The Ising ferromagnet in a field on the cubic lattice with axial second neighbours, from its Lee–Yang zeros

The infinite cubic lattice with axial second neighbours has a site at each integer (r₁,r₂,r₃). Bonds join sites that differ by (1,0,0), (0,1,0), (0,0,1) or (2,0,0). Relative to all spins up, each bond of unlike spins has weight u = e^(−2βJ) = 4/5, and each down spin z = e^(−2βh) = 1/3. Bound p = lim (ln Z)/N per site.

Bounds, including that on the zeros' angle, are rounded outwards (lower ones down, upper ones up). Gaps come from the printed numbers.

By Lee and Yang all zeros lie at z = e^(iθ), so p is the mean of g(x) = ½ ln(4/9 + (1/3)x) over x = 2 − 2cos θ in [0, 4], and g's derivatives alternate in sign. The cluster expansion p = Σ bₖzᵏ gives cₖ = ⟨cos kθ⟩ = −k bₖ, and then ⟨x⟩ = 2 − 2c₁, ⟨x²⟩ = 6 − 8c₁ + 2c₂, and so on.

A cell has one site of coordination 8, four bonds, one triangle and six four-rings. Expanding the density of down spins on Weitz's tree of self-avoiding walks gives:
b₁ = u⁸, so c₁ ≈ −0.1678
b₂ = 4u¹⁴ − (9/2)u¹⁶, so c₂ ≈ −0.09852
b₃ = u¹⁸ + 25u²⁰ − 61u²² + (106/3)u²⁴, so c₃ ≈ −0.06900
b₄ = u²² + 19u²⁴ + 160u²⁶ − 718u²⁸ + 887u³⁰ − (1397/4)u³², so c₄ ≈ −0.05283
b₅ = u²⁶ + 30u²⁸ + 223u³⁰ + 802u³² − 7676u³⁴ + 15803u³⁶ − 13104u³⁸ + (19606/5)u⁴⁰, so c₅ ≈ −0.04158
b₆ = 3u³⁰ + 46u³² + 485u³⁴ + (3657/2)u³⁶ + 518u³⁸ − (146137/2)u⁴⁰ + (709891/3)u⁴² − (632497/2)u⁴⁴ + 197549u⁴⁶ − 47743u⁴⁸, so c₆ ≈ −0.03318

For k = 0, 1, …, the moments mₖ = ⟨xᵏ⟩ begin 1, 912322/390625, then about 7.14514, 23.9890, 84.2720, 304.057. The means of (4 − x)xᵏ begin 650178/390625, then about 2.19703, 4.59160, 11.6839, 33.0306. These means, and the rules and series below, use the unrounded cₖ.

A Gauss, Radau or Lobatto rule replaces the spectrum by a few weighted nodes with the same moments up to order K, fixing none, one or both ends of x's range as nodes. The others are the roots of a polynomial that is orthogonal under the weight which vanishes at those ends. The rule integrates a Hermite interpolant of g, whose remainder has one sign, so rules with a node at 0 give lower bounds and the others upper bounds.
K = 1: Lobatto gives 0.4161 g(0) + 0.5839 g(4) ≈ −0.169 + 0.168, so p ≥ −0.001.
   Gauss gives g(2.336), so p ≤ 0.101.
K = 2: Radau gives 0.2366 g(0) + 0.76342 g(3.0593) ≈ −0.0959 + 0.1456, so p ≥ 0.049.
   Radau gives 0.6211 g(1.320) + 0.3789 g(4) ≈ −0.038 + 0.109, so p ≤ 0.071.
K = 3: Lobatto gives 0.1533 g(0) + 0.55037 g(2.0899) + 0.29633 g(4) ≈ −0.06216 + 0.03632 + 0.08525, so p ≥ 0.0594.
   Gauss, from the roots of x² − 4.319257x + 2.942671, gives 0.43296 g(0.84764) + 0.56704 g(3.4716) ≈ −0.06902 + 0.13355, so p ≤ 0.0646.
K = 4: Radau, from the roots of x² − 5.10958x + 5.36050, gives 0.10671 g(0) + 0.421939 g(1.47477) + 0.47135 g(3.6348) ≈ −0.04327 − 0.01395 + 0.11888, so p ≥ 0.0616.
   Radau, from the roots of x² − 3.32420x + 1.62923, gives 0.32320 g(0.59751) + 0.44355 g(2.7267) + 0.23325 g(4) ≈ −0.0712 + 0.0671 + 0.0671, so p ≤ 0.0630.

Gaps are relative to the last row's midpoint, p ≈ 0.0624.
K | p ≥ | p ≤ | gap/p
5 | 0.06224 | 0.06261 | 0.59%
6 | 0.06239 | 0.06250 | 0.18%
These rules and 6 exact moments took 1 s. Up to K = 1 the lower rules don't beat the trivial p ≥ 0. The cluster expansion begins with about 0.05592 + 0.005473 + 0.0008519 + 0.0001631 ≈ 0.06241. Over a range of z, until the bounds grow wide, K = 6 gives:
z | p ≥ | p ≤
1/10 | 0.017294 | 0.017295
1/4 | 0.045434 | 0.045449
1/3 | 0.06239 | 0.06250
1/2 | 0.0993 | 0.1009
3/4 | 0.156 | 0.177

The magnetization is M = ⟨(8/9)/(4/9 + (1/3)x)⟩. That function's derivatives have the opposite signs, so the K = 6 rules swap sides and give 0.8588 ≤ M ≤ 0.8602. The lowest node of the upper rule for p, x = 0.355, proves that zeros come within 0.606 radians of z = 1.